An electron in a layer with a Coulomb-like wall potential and an electric field: local-energy bounds

In effective atomic units, H = −½ d²/dz² − 0.5/z + 0.1z acts in the 1D continuum region 0 < z < 6, with ψ = 0 on both walls. The electric force is 0.1, towards the left wall. Bound E, the second level, from both sides.

Bounds, including intermediate ones, are rounded outwards (lower ones down, upper ones up). Gaps and shortfalls come from the printed numbers.

The term 0.1z is at least 0. Removing the wall at z = 6 lowers every level, to the Coulomb level n = 2, so E ≥ −0.5²/(2·2²) = −0.03125. A share 0.48 of the kinetic energy holds −0.5/z above its level n = 1, −0.125/0.48. The other 0.52 sees the empty cavity, whose second level exceeds 0.5483, so E ≥ 0.52·0.5483 − 0.125/0.48 ≥ 0.02469. The tangent 0.5/z ≤ (1/8)/z² + 1/2 turns the empty cavity's Bessel order 1/2 into 0. That function's second positive zero exceeds 5.52, so E ≥ 5.52²/72 − 1/2 = −0.07680.

Put z = 6x and write ψ = f(x). On 0 < x < 1,
  Hf = [−5x f″ − (30 − 216x²)f]/(360x).
The boundary conditions are f(0) = 0 and f(1) = 0. Any such f with one simple node and a bounded local energy e = Hf/f is the second eigenfunction of H − e, with eigenvalue 0, so E lies between the extremes of e. The node is put at x = 6/17. For e to stay finite, f needs f″(0) = −6f′(0), f″(1) = 0 and f″(6/17) = 0.

The simplest choice is f = 108648x − 325944x² − 477816x³ + 2189497x⁴ − 2207637x⁵ + 713252x⁶ = x(1 − x)(6 − 17x)(18108 + 15090x − 73097x² + 41956x³). Then e = (669800 − 31527x + 333460x² − 2631492x³ + 1510416x⁴)/(1086480 + 905400x − 4385820x² + 2517360x³), which is least at x = 1 and greatest near x = 0.57, so −1.22 ≤ E ≤ 0.68.

Degree 7 allows:
  f = x(1 − x)(6 − 17x)(1188 + 990x − 5715x² + 5292x³ − 1513x⁴) = 7128x − 21384x² − 36864x³ + 180027x⁴ − 227949x⁵ + 124763x⁶ − 25721x⁷,
  f′ = 7128 − 42768x − 110592x² + 720108x³ − 1139745x⁴ + 748578x⁵ − 180047x⁶,
  f″ = −42768 − 221184x + 2160324x² − 4558980x³ + 3742890x⁴ − 1080282x⁵,
  360x·Hf = 1747440x² − 8156052x³ + 12775146x⁴ − 19838604x⁵ + 40544352x⁶ − 48465354x⁷ + 26948808x⁸ − 5555736x⁹,
  e = (48540 − 40487x + 62135x² − 198175x³ + 190512x⁴ − 54468x⁵)/(71280 + 59400x − 342900x² + 317520x³ − 90780x⁴).
Expand both polynomials in x^j(1 − x)^(5 − j):
j | numerator | denominator | ratio
0 | 48540 | 71280 | 0.681
1 | 202213 | 415800 | 0.486
2 | 385587 | 607500 | 0.635
3 | 230708 | 358020 | 0.644
4 | 61319 | 109560 | 0.560
5 | 8057 | 14520 | 0.555
The denominators are positive, so f has no other zero and e is a weighted mean of the ratios. Rows 1 and 0 prove 0.486 ≤ E ≤ 0.681. Subdivision sharpens that to 0.554 ≤ E ≤ 0.681, with e least at x = 1.

Degree 9 does better:
  f = x(1 − x)(6 − 17x)(576 + 480x − 2368x² + 758x³ + 2330x⁴ − 2284x⁵ + 629x⁶) = 3456x − 10368x² − 15456x³ + 67172x⁴ − 43710x⁵ − 54408x⁶ + 95916x⁷ − 53295x⁸ + 10693x⁹,
  f′ = 3456 − 20736x − 46368x² + 268688x³ − 218550x⁴ − 326448x⁵ + 671412x⁶ − 426360x⁷ + 96237x⁸,
  f″ = −20736 − 92736x + 806064x² − 874200x³ − 1632240x⁴ + 4028472x⁵ − 2984520x⁶ + 769896x⁷,
  360x·Hf = 774720x² − 2820144x³ + 116352x⁴ + 6134004x⁵ − 4000968x⁶ + 2603760x⁷ − 14002758x⁸ + 20397066x⁹ − 11511720x¹⁰ + 2309688x¹¹,
  e = (21520 + 4156x − 41810x² − 1658x³ + 968x⁴ + 80735x⁵ − 82224x⁶ + 22644x⁷)/(34560 + 28800x − 142080x² + 45480x³ + 139800x⁴ − 137040x⁵ + 37740x⁶).
Expand both polynomials in x^j(1 − x)^(7 − j):
j | numerator | denominator | ratio
0 | 21520 | 34560 | 0.6227
1 | 154796 | 270720 | 0.5718
2 | 435046 | 756480 | 0.5751
3 | 604832 | 976680 | 0.6193
4 | 412556 | 686520 | 0.6009
5 | 169851 | 292200 | 0.5813
6 | 42044 | 69300 | 0.6067
7 | 4331 | 7260 | 0.5966
Rows 1 and 0, rounded outwards, prove 0.5717 ≤ E ≤ 0.6227. Subdivision sharpens that to 0.5875 ≤ E ≤ 0.6227, with e least near x = 0.24.

The next level is Δ ≈ 0.652 higher. Polynomials that share a numerical solution's node, near x = 0.3521, are fitted to flatten e about its energy. Checked exactly, they give:
degree | lower | upper | gap/Δ | seconds
8 | 0.555 | 0.643 | 0.13 | 0.01
10 | 0.5950 | 0.5970 | 0.0031 | 0.02
12 | 0.595955 | 0.596012 | 8.7e-5 | 0.03
14 | 0.5959805 | 0.5959844 | 6.0e-6 | 0.04
17 | 0.595982394 | 0.595982409 | 2.3e-8 | 0.07

At E ≈ 0.5960 the eigenfunction's series begins x − 3x² − 4.15x³ + 16.4x⁴ − 2.49x⁵, and f/3456 begins x − 3x² − 4.47x³ + 19.4x⁴ − 12.6x⁵. The printed f of degree 9 has ⟨z⟩ ≈ 3.176, against 3.180 for the eigenfunction (both uncertified). Its bounds are 0.054 Δ apart, while its mean energy is only 7.2e-6 Δ below E (from unrounded values). With the node held at 6/17, the fit of degree 17 gives only 0.5906 ≤ E ≤ 0.5979, a gap of 0.011 Δ. The comparison bounds fall short of the best upper bound by 0.96 Δ (free atom), 0.88 Δ (shared kinetic energy) and 1.0 Δ (inverse-square tangent).

Local-energy bounds on the same level with ∂ψ/∂z = −σψ at z = 6:
σ | lower | upper
0 | 0.46409 | 0.46410
0.2 | 0.49119 | 0.49120
2 | 0.56252 | 0.56253
∞ (ψ = 0) | 0.59598 | 0.59599